A strict-correlation bound on the ground state of three electrons hopping on 10 sites of a simple cubic lattice

A finite lattice model has three spin-½ electrons, at most two per site. The sites are A (1,0,0), B (2,0,0), C (2,1,0), D (2,2,0), E (1,0,1), F (2,0,1), G (0,1,1), H (1,1,1), J (2,1,1), K (2,0,2). The Coulomb pair energy 120/r is rounded to w = 120, 85, 69, 60, 54, 49, 42 at squared distances r² = 1, 2, 3, 4, 5, 6, 8. A pair on one site has w = 360. A uniform field, adding 36 per unit of the first coordinate, gives the rounded site energies v = A 36, B 72, C 72, D 72, E 36, F 72, G 0, H 36, J 72, K 72. With n_i counting the particles on site i, the Hamiltonian is Ĥ = T + Σ v_i n_i + W, where W is the total repulsion and T hops with amplitude −t = −30 along the bonds AB, AE, BC, BF, CD, CJ, EF, EH, FJ, FK, GH, HJ. E₀ is its lowest eigenvalue.

Bounds are rounded outwards (lower ones down, upper ones up). Gaps come from the printed numbers.

The pair energies are
    A   B   C   D   E   F   G   H   J   K
A 360 120  85  54 120  85  69  85  69  54
B     360 120  60  85 120  49  69  85  60
C         360 120  69  85  54  85 120  54
D             360  49  54  49  69  85  42
E                 360 120  85 120  85  85
F                     360  54  85 120 120
G                         360 120  60  49
H                             360 120  69
J                                 360  85
K                                     360

Upper bounds. Without hopping, a best configuration (list of occupied sites) is ADG, with repulsion 54 + 69 + 49 = 172 and site energy 108, so E₀ ≤ 280. A trial vector from diagonalizing 450 states of least |S_z| gives E₀ ≤ 176.35, with ⟨n⟩ = A 0.30, B 0.26, C 0.29, D 0.22, E 0.28, F 0.29, G 0.91, H 0.15, J 0.18, K 0.12. Gaps are relative to the 103.65 that hopping gains.

Lower bounds. For any potential u, Ĥ = (T + Σ (v_i + u_i) n_i) + (W − Σ u_i n_i). The first part describes free fermions, and is at least the sum of its lowest filled levels, which are rounded down here. The second is classical, and is at least its minimum over the 210 configurations.
1. Take u = 0. The filled levels sum to −2·33.87 − 9.78 = −77.52. The classical minimum is 140, at DGK. So E₀ ≥ 62.48 (gap 110%).
2. Take u = −v, which leaves bare hopping. The filled levels sum to −2·83.96 − 42.43 = −210.35. The classical minimum is 172 + 108 = 280, at ADG (tied with AGK). So E₀ ≥ 69.65 (gap 103%).
3. Take the mean field of the trial occupations, Σ_{j≠i} w_ij ⟨n_j⟩ + 180⟨n_i⟩, rounded and shifted: u = (67, 60, 62, 4, 88, 70, 91, 101, 63, 0). The filled levels sum to 2·40.61 + 61.37 = 142.59. The classical minimum is 208 − 241 = −33, at CEG. So E₀ ≥ 109.59 (gap 64%).
4. Maximize over u, which is Kohn–Sham theory with the strictly correlated functional, and round: u = (51, 47, 36, 0, 74, 59, 53, 93, 49, 13). The filled levels sum to 2·27.47 + 43.51 = 98.45. The classical minimum is 208 − 163 = 45, at AFG (tied with 9 others). So E₀ ≥ 143.45 (gap 32%).

Before u is rounded, mixtures of the free ground states and of the classical minima share one density, A 0.28, B 0.28, C 0.27, D 0.17, E 0.27, F 0.26, G 0.94, H 0.26, J 0.20, K 0.08 (uncertified; rounding makes them total 3.01). The determinant of the filled levels is itself a trial state, with energy at most 230.7. The gap of 32.90 has two sources: the trial vector lies 14.64 above step 4's sum of levels and 18.26 above its classical minimum. Eight of the vector's likeliest configurations are
configuration | repulsion W | Σu | W − Σu above its minimum | probability
CEG | 69 + 54 + 85 = 208 | 163 | 0 | 0.075
CFG | 85 + 54 + 54 = 193 | 148 | 0 | 0.061
ACG | 85 + 69 + 54 = 208 | 140 | 23 | 0.055
AFG | 85 + 69 + 54 = 208 | 163 | 0 | 0.053
AGJ | 69 + 69 + 60 = 198 | 153 | 0 | 0.052
DEG | 49 + 49 + 85 = 183 | 127 | 11 | 0.048
DFG | 54 + 49 + 54 = 157 | 112 | 0 | 0.048
BEG | 85 + 49 + 85 = 219 | 174 | 0 | 0.046

Changing the hopping, with u optimized anew and each gap relative to that hopping's gain:
t | E₀ ≥, with u = 0 | E₀ ≥, best u | E₀ ≤ | gap
2 | 172.8 | 279.063 | 279.293 | 33%
8 | 159.8 | 263.40 | 269.34 | 56%
20 | 116.2 | 201.26 | 226.10 | 46%
30 | 62.4 | 143.45 | 176.35 | 32%
80 | −266.5 | −181.34 | −124.12 | 14%
200 | −1099.5 | −1007.84 | −932.34 | 6.2%